Cutting planes from counting electrons and coupling spins: three lone pairs and one unpaired electron of the radical [O][SiH]=O

The radical HO₂Si (SMILES [O][SiH]=O, with its heavy atoms numbered from the left). It lies in the yz plane. We keep 7 electrons in 7 localized ROHF/def2-SVP orbitals of the doublet, and freeze the other 24. Filled in the mean field: 1 = sp(O3), 2 = px(O3), 3 = p(O1). Half filled: 4 = p(O3). Empty: 5 = outer px(O3), 6 = outer sp(O3), 7 = outer hybrid(O3). Outer orbitals lie beyond the valence shells.

H = Σ h_pq E_pq + ½ Σ (pq|rs)(E_pq E_rs − δ_qr E_ps), where E_pq = a_p†a_q + b_p†b_q, and a and b annihilate up and down electrons. Our bounds are for this finite model, defined by these rounded integrals, with h_pq = h_qp, (pq|rs) = (qp|rs) = (rs|pq) and all others zero. Repulsion integrals under 6 were replaced by their mean field. All energies are in millihartree.
h11 = −4031, h22 = −3674, h33 = −2095, h44 = −3709, h55 = −2097, h66 = −2129, h77 = −1854, h13 = 12, h14 = 12, h16 = 683, h17 = 27, h25 = 655, h34 = 38, h36 = 9, h37 = −57, h46 = −48, h47 = 596, h67 = 17
(11|11) = 885, (11|22) = 681, (11|33) = 169, (11|44) = 699, (11|55) = 585, (11|66) = 684, (11|77) = 586, (22|22) = 720, (22|33) = 190, (22|44) = 662, (22|55) = 604, (22|66) = 551, (22|77) = 537, (33|33) = 700, (33|44) = 193, (33|55) = 208, (33|66) = 169, (33|77) = 240, (44|44) = 748, (44|55) = 565, (44|66) = 565, (44|77) = 591, (55|55) = 542, (55|66) = 496, (55|77) = 478, (66|66) = 586, (66|77) = 488, (77|77) = 510
(12|12) = 77, (14|14) = 82, (15|15) = 27, (16|16) = 149, (17|17) = 45, (24|24) = 35, (25|25) = 135, (26|26) = 21, (27|27) = 14, (37|37) = 16, (45|45) = 16, (46|46) = 26, (47|47) = 124, (56|56) = 45, (57|57) = 19, (67|67) = 48
(11|13) = −9, (11|14) = −6, (11|16) = −215, (11|17) = −12, (11|25) = −175, (11|34) = −8, (11|46) = 16, (11|47) = −194, (11|67) = 7, (22|16) = −153, (22|17) = −7, (22|25) = −171, (22|34) = −7, (22|46) = 11, (22|47) = −138, (33|16) = −7, (33|36) = −9, (33|37) = 57, (33|47) = 6, (44|14) = −6, (44|16) = −170, (44|25) = −165, (44|34) = −8, (44|46) = 14, (44|47) = −168, (55|16) = −126, (55|17) = −6, (55|25) = −137, (55|46) = 9, (55|47) = −115, (66|13) = −6, (66|14) = −9, (66|16) = −132, (66|25) = −118, (66|34) = −6, (66|46) = 13, (66|47) = −132, (77|16) = −134, (77|25) = −117, (77|37) = 8, (77|46) = 9, (77|47) = −121
(12|15) = −26, (12|26) = −10, (12|56) = 50, (14|16) = 6, (14|17) = −48, (14|46) = −25, (14|67) = 57, (15|26) = 22, (15|56) = −11, (16|17) = 6, (16|25) = 105, (16|46) = −9, (16|47) = 105, (17|25) = 6, (17|46) = 30, (17|67) = −32, (24|27) = −7, (24|45) = −11, (24|57) = 21, (25|46) = −7, (25|47) = 96, (27|45) = 13, (46|47) = −9, (46|67) = −16

How far can a lower bound on the energy E of the lowest doublet be raised by linear inequalities that can be derived by hand, with no new matrix conditions? The variational 2-RDM (two-electron reduced density matrix) lower bound, or bootstrap, is a semidefinite program. Its unknowns are the one- and two-body moments (expectation values), and it minimizes ⟨H⟩ under conditions that the true state meets. The moments that it finds, the minimizer, need not be those of any state. They can be taken real, and averaged over spin rotations and the changes of orbitals' signs that leave H unchanged. For an open shell, averaging over rotations makes the program smaller but the bound weaker. We start with the sum rules ⟨N⟩ = 7, ⟨E_pq N⟩ = 7⟨E_pq⟩ and ⟨S²⟩ = ¾, and with ⟨O†O⟩ ≥ 0 for every O that removes two electrons (the P condition), adds two (Q) or moves one (G). At each step we try several further conditions, and keep the cheapest that gains at least two thirds as much as the best.

For orbital 1, say, α1 = a1†a1, β1 = b1†b1, α1′ = 1 − α1, n1 = E11, m1 = 2 − n1, q1 = n1 − 1, S1 is its spin, and z1, s1 and d1 project on zero, single and double occupation. A configuration lists the number of electrons in each orbital. The upper bound comes from a truncated configuration-interaction (CI) trial state, here CI in the configurations 2221000, 1121110, 0221020, 2021200, 1220011, 2120101, 1221010, 0222001, 2121100, 0221002, 0221200 and 2021020, at −14044.333. Its main configurations, with their weights rounded down, are 2221000 98.7%, 1121110 0.33%, 0221020 0.22%, 2021200 0.21%, 1220011 0.14%, 2120101 0.13%. We build several such states with the help of full CI, which is affordable here, and pick one with a small error. Full CI also guides the search, by showing how much is left to gain. Numbers are computed in floating point unless they are called proved. Proved bounds are rounded outwards. Unproved energies and gains can be off by 1 in their last digit, as we round them so that they add up. Working uses the printed numbers, an expectation value given without working uses the unrounded moments, and a 0 may be a small number rounded.

Step 1. P, Q and G give −14052.024, which leaves a gap of 7.691. We show a few of the moments, rounded, in units of 10⁻⁴. We mostly pick ones that differ a lot from the trial state's, or that a test below depends on.
moment | meaning | trial state | minimizer
d7 | outer hybrid(O3) doubly occupied | 2 | 19
m2 | holes in px(O3) | 93 | 260
q4 | excess electrons in p(O3) | −23 | 143
m1n6 | holes in sp(O3) times electrons in outer sp(O3) | 143 | 204
m2n5 | holes in px(O3) times electrons in outer px(O3) | 135 | 183
S4·S7 | spin correlation of p(O3) and outer hybrid(O3) | 0 | −17
E52E74 | electrons from px(O3) to outer px(O3) and from p(O3) to outer hybrid(O3) | −512 | −836
Against the trial state, the minimizer changes the terms of H that move no electrons by +8.47. Among the others, it saves most on moving two electrons from px(O3) and p(O3) to outer px(O3) and outer hybrid(O3) (−6.24), then two electrons from sp(O3) and p(O3) to outer sp(O3) and outer hybrid(O3) (−2.57), then a pair from sp(O3) to outer sp(O3) (−2.49).

To find the numbered tests, we scan thousands of simple inequalities at the minimizer, and pick a few that it breaks, favouring short ones with a large estimated gain. For contrast, we sometimes add one that it meets.

(1) X = α1′ + α2′ − α5 − α6 takes integer values, so X(X − 1) ≥ 0.
⟨½X(X − 1)⟩ = ⟨α5 + α6 + α1′α2′ − α1′α5 − α1′α6 − α2′α5 − α2′α6 + α5α6⟩ = 59 + 60 + 5 − 12 − 60 − 59 − 11 + 4 = −14, which is impossible. The trial state gives 3.4. Mixing in 14/17.4 ≈ 80% of the trial state would repair it, so alone it can close at most that much of the gap.

(2) Let T = S3 + S4 + S7, the spin of p(O1), p(O3) and outer hybrid(O3), and X = s4 − s3 − s7. If just 4 is singly occupied, X = 1 and a spin is left over, so T² ≥ ¾. Otherwise X ≤ 0. So T² ≥ ¾X.
⟨T² − ¾X⟩ = ⟨(3/2) s3 + (3/2) s7 + 2 S3·S4 + 2 S3·S7 + 2 S4·S7⟩ = (3/2)(26) + (3/2)(13) + 2(−6) + 2(4) + 2(−17) = 20.5, so it holds. The trial state gives 51.

(3) W = S4·S7 − S2·S7 vanishes unless outer hybrid(O3) has an unpaired electron. If only orbital 4 has one too, W ≥ −¾, and if only 2 has, W ≥ −¼. If both have, W is 0 in the quartet and ±½√3 in the doublets. So, rounding down, W ≥ −⅞ s7.
⟨⅞ s7 + S4·S7 − S2·S7⟩ = ⅞(13) + (−17) − 8 ≈ −13.6, which is impossible. The trial state gives 28. So alone it can close at most 13.6/41.6 ≈ 33% of the gap.

(4) X = q4 + n7 − m3, the electrons in p(O1), p(O3) and outer hybrid(O3) less 3, takes integer values, so X² ≥ X.
⟨X⟩ = ⟨q4 + n7 − m3⟩ = 143 + 51 − 36 = 158
⟨X²⟩ = ⟨1 + m3 + n7 + 2 z3 − s4 + 2 d7 − 2 m3q4 − 2 m3n7 + 2 q4n7⟩ = 10000 + 36 + 51 + 2(5) − 9854 + 2(19) − 2(12) − 2(55) + 2(−29) = 89
⟨½X(X − 1)⟩ = ½(89) − ½(158) = −34.5, which is impossible. The trial state gives 7.2. So alone it can close at most 34.5/41.7 ≈ 83% of the gap.

A condition's cost is its number of Lagrange multipliers: one for an equation or inequality, and r(r + 1)/2 for each spin block with r rows, which makes 3724 for P, Q and G. Its gain is the rise in the bound when we add it and solve again.
condition | cost | gain
(1) alone | 1 | 0.556
(3) alone | 1 | 0.051
(4) alone | 1 | 0.231
(4) for every choice of orbitals | 35 | 0.233
(2) for every choice of orbitals | 105 | 0.000
(3) for every choice of orbitals | 210 | 0.052
We keep (1) alone, and the gap falls to 7.135.

Step 2.
moment | meaning | trial state | minimizer
d7 | outer hybrid(O3) doubly occupied | 2 | 19
m2 | holes in px(O3) | 93 | 233
q4 | excess electrons in p(O3) | −23 | 130
m3n5 | holes in p(O1) times electrons in outer px(O3) | 0 | 59
E52E74 | electrons from px(O3) to outer px(O3) and from p(O3) to outer hybrid(O3) | −512 | −809

(5) The spin of outer hybrid(O3) can't pair fully with p(O3), outer px(O3) and outer sp(O3) at once. They have spin j ≤ 3/2, and its product with a spin ½ is at least −(j + 1)/2. So S7·(S4 + S5 + S6) ≥ −(5/4) s7.
⟨(5/4) s7 + S4·S7 + S5·S7 + S6·S7⟩ = (5/4)(12) + (−18) + (−7) + (−13) = −23, which is impossible. The trial state gives 35. So alone it can close at most 23/58 ≈ 40% of the gap.

(6) The spin of px(O3) can couple to outer hybrid(O3) only while that holds one electron, and S2·S7 is −¾ in a singlet and ¼ in a triplet. So S2·S7 ≤ ¼ s7.
⟨¼ s7 − S2·S7⟩ = ¼(12) − 8 = −5, which is impossible. The trial state gives 6.6. So alone it can close at most 5/11.6 ≈ 43% of the gap.

(7) X = α5 + α6 + α7 − α3′ − β3′ takes integer values, so X(X − 1) ≥ 0.
⟨½X(X − 1)⟩ = ⟨α3′ + β3′ + α3′β3′ − α3′α5 − β3′α5 − α3′α6 − β3′α6 − α3′α7 − β3′α7 + α5α6 + α5α7 + α6α7⟩ = 15 + 15 + 5 − 15 − 15 − 13 − 10 − 11 − 13 + 5 + 12 + 4 = −21, which is impossible. The trial state gives 9.7. So alone it can close at most 21/30.7 ≈ 68% of the gap.

A triangle inequality says that the probabilities of an occupation pattern on three spin orbitals and of its opposite have a nonnegative sum.
condition | cost | gain
(5) alone | 1 | 0.136
(6) alone | 1 | 0.029
(7) alone | 1 | 0.178
(4) alone | 1 | 0.000
(4) for every choice of orbitals | 35 | 0.010
(6) for every choice of orbitals | 42 | 0.029
all triangle inequalities | 728 | 0.249
The last addition has cut the gain of (4) from 0.231 to 0.000. We keep (7) alone, and the gap falls to 6.957.

Step 3.
moment | meaning | trial state | minimizer
d7 | outer hybrid(O3) doubly occupied | 2 | 21
m2 | holes in px(O3) | 93 | 238
q4 | excess electrons in p(O3) | −23 | 143
m3n5 | holes in p(O1) times electrons in outer px(O3) | 0 | 50
E52E74 | electrons from px(O3) to outer px(O3) and from p(O3) to outer hybrid(O3) | −512 | −796

(8) W = 2 S4·S7 + S6·S7 vanishes unless outer hybrid(O3) has an unpaired electron. If only orbital 4 has one too, W ≥ −3/2, and if only 6 has, W ≥ −¾. If both have, W is ¾ in the quartet and −¾ ± ½√3 in the doublets. So, rounding down, W ≥ −(13/8) s7.
⟨(13/8) s7 + 2 S4·S7 + S6·S7⟩ = (13/8)(9) + 2(−22) + (−10) ≈ −39, which is impossible. The trial state gives 50. So alone it can close at most 39/89 ≈ 44% of the gap.

(9) An orbital that is empty or doubly occupied acts as a spin ½ (Anderson's pseudospin), which adding a pair flips. W = ¼[(n3 − 1)(n4 − 1) + (E34² + E43²)] is a product of the pseudospins of p(O1) and p(O3). It is ¼ or −¾ if neither is singly occupied, and otherwise 0. So W ≤ ¼(1 − s4).
⟨¼(1 − s4) − W⟩ = ⟨¼ − ¼ q4 − ¼ s4 + ¼ m3q4 − ½ E43²⟩ = 2500 − ¼(143) − ¼(9855) + ¼(−20) − ½(2) = −5.5, which is impossible. The trial state gives 14.3. So alone it can close at most 5.5/19.8 ≈ 28% of the gap.

(10) X = m2 + m3 − n5, or 4 less the electrons in px(O3), p(O1) and outer px(O3), takes integer values, so X² ≥ X.
⟨X⟩ = ⟨m2 + m3 − n5⟩ = 238 + 44 − 113 = 169
⟨X²⟩ = ⟨m2 + m3 + n5 + 2 z2 + 2 z3 + 2 d5 + 2 m2m3 − 2 m2n5 − 2 m3n5⟩ = 238 + 44 + 113 + 2(27) + 2(5) + 2(28) + 2(30) − 2(170) − 2(50) = 135
⟨½X(X − 1)⟩ = ½(135) − ½(169) = −17, which is impossible. The trial state gives 2.7.

condition | cost | gain
(8) alone | 1 | 0.117
(9) alone | 1 | 0.019
(10) alone | 1 | 0.026
(5) alone | 1 | 0.140
(10) for every choice of orbitals | 35 | 0.031
(9) for every choice of orbitals | 42 | 0.021
(8) for every choice of orbitals | 210 | 0.117
all triangle inequalities | 728 | 0.244
We keep all triangle inequalities, and the gap falls to 6.713.

In one more step we solve with 4 conditions, but the one that we would keep narrows the gap by under 1%. We stop without it.

Erdahl's T1 condition is ⟨O†O + OO†⟩ ≥ 0 for any sum O of products of three annihilators. The three-body terms cancel. T2 is like T1, but for products of a creator followed by two annihilators. T2′ extends T2 by letting each of its two squares add its own single annihilators, on any of the same orbitals, to O.
These three additions cost 730, and close 13% of the gap. Leaving out each addition in turn would lose 0.296, 0.173 and 0.244. For comparison, P, Q and G would leave 4.679 with all of T1 at a cost of 6958, or 0.838 with all of T2′ at a cost of 74781. On top of all of T2′, our inequalities would add next to nothing.

For the member of the multiplet with Sz = S, which S₊ annihilates, instead of the average over rotations, P, Q and G alone would cost 10675 and leave an energy gap of 2.896.

For the conditions that we kept, the Lagrange multipliers write H as a constant plus terms with nonnegative expectation values (a sum-of-squares certificate, too long to print). Rounding them and the trial state, checking in exact arithmetic and rounding the result outwards proves −14051.047 ≤ E ≤ −14044.333.
Evaluating the certificate in the trial state shows where the remaining gap is, rounded so as to add up: 1.410 in P, 0.896 in Q, 3.617 in G, 0.224 in (1), 0.159 in (7) and 0.407 in all triangle inequalities. Full CI gives −14045.049, so 0.716 of the gap is the trial state's own error.